A dilute three-dimensional Bose gas with four repulsive steps

Spinless bosons fill space, with ħ = mass = 1 and a pair potential v(r) that is 16 up to r = 0.2, 2.25 up to r = 0.4, 1 up to r = 0.5, 0.25 up to r = 1 and 0 beyond. We bound the ground-state energy per particle, e, in the thermodynamic limit, at the densities n = 0.00002, n = 2×10⁻⁷, n = 10⁻⁹ and n = 2×10⁻¹⁴.

Bounds on e are rounded outwards (lower ones down, upper ones up), and the gaps between them come from the printed numbers. Each k² is rounded down.

Solve ∇²f = vf outwards, with sinh(κr)/r and cosh(κr)/r, κ = √v: κ = 4 gives f′/f = 1.024 at r = 0.2, κ = 1.5 gives f′/f = 0.4775 at r = 0.4, κ = 1 gives f′/f = 0.3730 at r = 0.5 and κ = 0.5 gives f′/f = 0.154022 at r = 1. Matching 1 − a/r gives the scattering length a = 0.154022/1.154022 = 0.13347. Energies marked * are in units of the dilute limit, 2πna. The mean field would give e* ≤ 1.334.

Dyson's lemma. If −∇²f + vf = k²f has f > 0 and f′ ≥ 0 up to R, then integrating along rays in the other particles' Voronoi cells gives H ≥ k²X/2, where X counts the particles with a neighbour within R. The others form a packing, so their share is at most √2/(nR³) (Hales), and e ≥ k²(1 − share)/2.

From above, take such an f with f′(b) just above 0, scaled to 1 from b on. Its product over pairs has e = (n/2)∫g(v − ½∇²ln f) (Jackson–Feenberg). The bracket is nonnegative, and as f ≤ 1 the pair distribution obeys g ≤ f²/(1 − h)², with h = n∫(1 − f²). So e ≤ e₂/(1 − h)², where e₂ = (n/2)∫(f′² + vf²).

Quantity | n = 0.00002 | n = 2×10⁻⁷ | n = 10⁻⁹ | n = 2×10⁻¹⁴
na³ | 4.76×10⁻⁸ | 4.76×10⁻¹⁰ | 2.38×10⁻¹² | 4.76×10⁻¹⁷
R | 51 | 230 | 1300 | 55000
k² | 0.00000303 | 3.29×10⁻⁸ | 1.82×10⁻¹⁰ | 2.4×10⁻¹⁵
packed share | 0.533 | 0.581 | 0.644 | 0.425
e* ≥ | 0.0421 | 0.0410 | 0.0386 | 0.0411
b | 20 | 80 | 500 | 20000
h | 0.00269 | 0.000430 | 0.0000840 | 2.69×10⁻⁶
e₂* | 1.0081 | 1.0020 | 1.0003 | 1.0000
e* ≤ | 1.0136 | 1.0029 | 1.0005 | 1.0001

Cells (Lieb–Yngvason). In Neumann cells of side ℓ, keep a share η of the kinetic energy, with gap Δ = ηπ²/(2ℓ²), and turn the rest into UX, with U = (1 − η)k²/2. In the constant state |0⟩ of p particles, let q be the chance that a pair is within R, and q₀ ≤ 1 its value without walls. Then ⟨X⟩ ≥ x = p(q/q₀)(1 − (1 − q₀)^(p−1)), and counting pairs gives ⟨X²⟩/⟨X⟩ ≤ w = min(p, p(p − 1)q[2 + (p − 2)(4q₀ + (p − 3)q)]/x). Since X ≥ X|0⟩⟨0|X/⟨X⟩, the cell's energy Eₚ is at least the smaller root of E² − (Δ + Uw)E + ΔUx, and E₁ = 0. If Eₚ ≥ μp − c up to a p at which Eₚ ≥ μp, superadditivity extends that to all p, and e ≥ μ − c/(nℓ³). The tables show a few p, and their x, w and Eₚ* use unrounded inputs.

n = 0.00002: ℓ = 58, R = 16, k² = 0.0000992 and η = 0.29 give Δ* = 25.4, U* = 2.10 and q = 0.06313. Take μ* = 0.5646.
p | 2 | 4 | 10 | 16
x | 0.1263 | 0.6929 | 4.044 | 8.598
w | 2.000 | 3.094 | 10.00 | 16.00
Eₚ* | 0.2292 | 1.204 | 5.237 | 9.204
Eₚ* − μ*p | −0.9 | −1.0544 | −0.409 | 0.1704
The worst of all p ≤ 16 is p = 4, so e* ≥ 0.5646 − 1.0544/3.90224, which certifies 0.294.

n = 2×10⁻⁷: ℓ = 340, R = 56, k² = 0.00000228 and η = 0.23 give Δ* = 58.5, U* = 5.23 and q = 0.01544. Take μ* = 0.8347.
p | 2 | 4 | 8 | 15 | 22
x | 0.03088 | 0.1818 | 0.8175 | 2.876 | 5.943
w | 2.000 | 2.222 | 3.080 | 6.067 | 11.24
Eₚ* | 0.1374 | 0.8031 | 3.521 | 11.13 | 18.40
Eₚ* − μ*p | −1.532 | −2.5357 | −3.1566 | −1.3905 | 0.0366
The worst of all p ≤ 22 is p = 8, so e* ≥ 0.8347 − 3.1566/7.8608, which certifies 0.433.

n = 10⁻⁹: ℓ = 2400, R = 300, k² = 1.48×10⁻⁸ and η = 0.13 give Δ* = 133, U* = 7.68 and q = 0.007079. Take μ* = 1.126.
p | 2 | 6 | 13 | 27 | 41
x | 0.01416 | 0.2089 | 1.056 | 4.493 | 9.936
w | 2.000 | 2.252 | 3.282 | 7.815 | 16.09
Eₚ* | 0.09749 | 1.433 | 7.136 | 27.76 | 48.83
Eₚ* − μ*p | −2.15451 | −5.323 | −7.502 | −2.642 | 2.664
The worst of all p ≤ 41 is p = 13, so e* ≥ 1.126 − 7.502/13.824, which certifies 0.583.

n = 2×10⁻¹⁴: ℓ = 140000, R = 8200, k² = 7.26×10⁻¹³ and η = 0.055 give Δ* = 826, U* = 20.5 and q = 0.0007873. Take μ* = 1.598.
p | 2 | 27 | 55 | 129 | 202
x | 0.001575 | 0.5469 | 2.287 | 12.33 | 29.42
w | 2.000 | 2.584 | 4.446 | 15.84 | 36.95
Eₚ* | 0.03069 | 10.64 | 44.27 | 225.2 | 432.4
Eₚ* − μ*p | −3.16531 | −32.506 | −43.62 | 19.058 | 109.604
The worst of all p ≤ 202 is p = 55, so e* ≥ 1.598 − 43.62/54.88, which certifies 0.803.

Result | n = 0.00002 | n = 2×10⁻⁷ | n = 10⁻⁹ | n = 2×10⁻¹⁴
e* ≥, cells reoptimized for Temple's Ux(Δ − Uw)/(Δ − Ux) | 0.263 | 0.386 | 0.571 | 0.800
best gap/upper bound | 71% | 57% | 42% | 20%